Stability against breakup of a biexciton with hole masses 10 and 5 and electron masses 5 and 1 in a plane

Four point charges move in a continuous plane, with H = Σ pᵢ²/2mᵢ + Σᵢ<ⱼ qᵢqⱼ/rᵢⱼ and ħ = 1. Particles 1 to 4 have charges +1, +1, −1, −1 and masses 10, 5, 5, 1. E is the bottom of the spectrum, at zero total momentum. Labels such as 13 name groups of particles. Is there a bound state, and by how much?

All bounds are rounded outwards (lower ones down, upper ones up), with T and the required −V rounded up. Percentages come from the printed numbers and, except the first trial function's, are rounded down.

By the HVZ theorem the continuum starts at the lowest breakup into two fragments. A trial energy proves binding only against lower bounds on those. A fragment with no attraction counts as 0, and a pair with attraction −g/r and ν = 1/mᵢ + 1/mⱼ has −2g²/ν. Triples are bounded below by a verified local energy (Barta) or by their pairs. Upper bounds come from Gaussians or from their own breakups. Rounded outwards:
13: g = 1, ν = 0.3, energy [−6.6667, −6.6666]
14: g = 1, ν = 1.1, energy [−1.8182, −1.8181]
23: g = 1, ν = 0.4, energy −5
24: g = 1, ν = 1.2, energy [−1.6667, −1.6666]
123: [−6.8883, −6.8488], at least 2.7% below its pair 13
124: [−2.1010, −2.0842], at least 14% below its pair 14
134: [−6.6825, −6.6666], not shown to be below its pair 13
234: [−5.0075, −5.0000], not shown to be below its pair 23

The breakups are:
fragments | their charges | energy
13 + 24 | 0, 0 | [−8.3334, −8.3332]
123 + 4 | +1, −1 | [−6.8883, −6.8488]
14 + 23 | 0, 0 | [−6.8182, −6.8181]
134 + 2 | −1, +1 | [−6.6825, −6.6666]
234 + 1 | −1, +1 | [−5.0075, −5.0000]
124 + 3 | +1, −1 | [−2.1010, −2.0842]
12 + 34 | +2, −2 | 0
The lowest is 13 + 24.

A first trial function is exp(−Σ aᵢⱼrᵢⱼ²), with a₁₃ = 17, a₁₄ = 0.011, a₂₃ = 0.066, a₂₄ = 1.1 and the rest zero. Its kinetic energy is Σaν ≈ (17 × 0.3 + 0.011 × 1.1 + 0.066 × 0.4 + 1.1 × 1.2) ≈ 6.46. Each ⟨1/r⟩ is √(2π/Ω), where Ω is the pair's resistance in a network of conductances aᵢⱼ: Ω₁₂ = 13.05, Ω₁₃ = 0.05879, Ω₁₄ = 13.69, Ω₂₃ = 13.01, Ω₂₄ = 0.9014, Ω₃₄ = 13.65. The potential energy is 0.6939 − 10.34 − 0.6775 − 0.6949 − 2.640 + 0.6785 ≈ −12.98. The total, about −6.52, is 22% short of −8.3334.

Sums of such Gaussians, with every aᵢⱼ locally optimized as a random search adds terms, under a growing cap on their widths, give in ball arithmetic the upper bounds U. Margins are relative, and rounded down.
Gaussians | U | margin below −8.3334 | seconds
1 | −6.53 | −21.7% | 0.07
3 | −7.89 | −5.33% | 0.2
8 | −8.28 | −0.641% | 0.7
20 | −8.5169 | 2.20% | 1.3
60 | −8.6098 | 3.31% | 2.4
200 | −8.6195 | 3.43% | 10

U first passes −8.3334 with 20 Gaussians. The system is bound, by at least 0.286. A separate splitting of H into triples gives E ≥ −9.705, so the binding energy is at most 1.38.

In the last trial state (⟨1/r⟩ is rounded so as to raise the energy, and ⟨r⟩ is uncertified):
pairs | qᵢqⱼ | ⟨1/r⟩ | ⟨r⟩ | ⟨r⟩ of the pair alone
12 | +1 | 3.1529 | 0.517 | –
13 | −1 | 11.853 | 0.181 | 0.150
14 | −1 | 2.6278 | 0.714 | 0.550
23 | −1 | 4.9647 | 0.476 | 0.200
24 | −1 | 3.2633 | 0.596 | 0.600
34 | +1 | 2.3177 | 0.730 | –
Its potential energy is thus V ≤ −17.238, and its kinetic energy is found to be T ≤ 19.048/m₁ + 4.8737/m₂ + 20.998/m₃ + 1.5407/m₄. For other masses the same state, best dilated, gives E ≤ −V²/(4T). That proves binding if it's below each breakup whose fragments don't have opposite charges, since a 1/r tail binds any that do. For example:
change | T | E ≤ | those breakups ≥ | verdict
m₁ × 0.8 | 9.0961 | −8.166 | −7.821 (13 + 24) | bound
m₁ × 1.25 | 8.2389 | −9.016 | −8.810 (13 + 24) | bound
m₂ × 0.8 | 8.8636 | −8.381 | −8.267 (13 + 24) | bound
m₂ × 1.25 | 8.4249 | −8.817 | −8.391 (13 + 24) | bound
m₃ × 0.8 | 9.6698 | −7.682 | −7.381 (13 + 24) | bound
m₃ × 1.25 | 7.7800 | −9.548 | −9.359 (13 + 24) | bound
m₄ × 0.8 | 9.0051 | −8.249 | −8.046 (13 + 24) | bound
m₄ × 1.25 | 8.3117 | −8.937 | −8.667 (13 + 24) | bound
At the original masses it's enough that −V ≥ 16.951 > √(4 × 8.6199 × 8.3334). The repulsions add up to at most 5.471 and can only raise thresholds, so they could all be 5.2% stronger.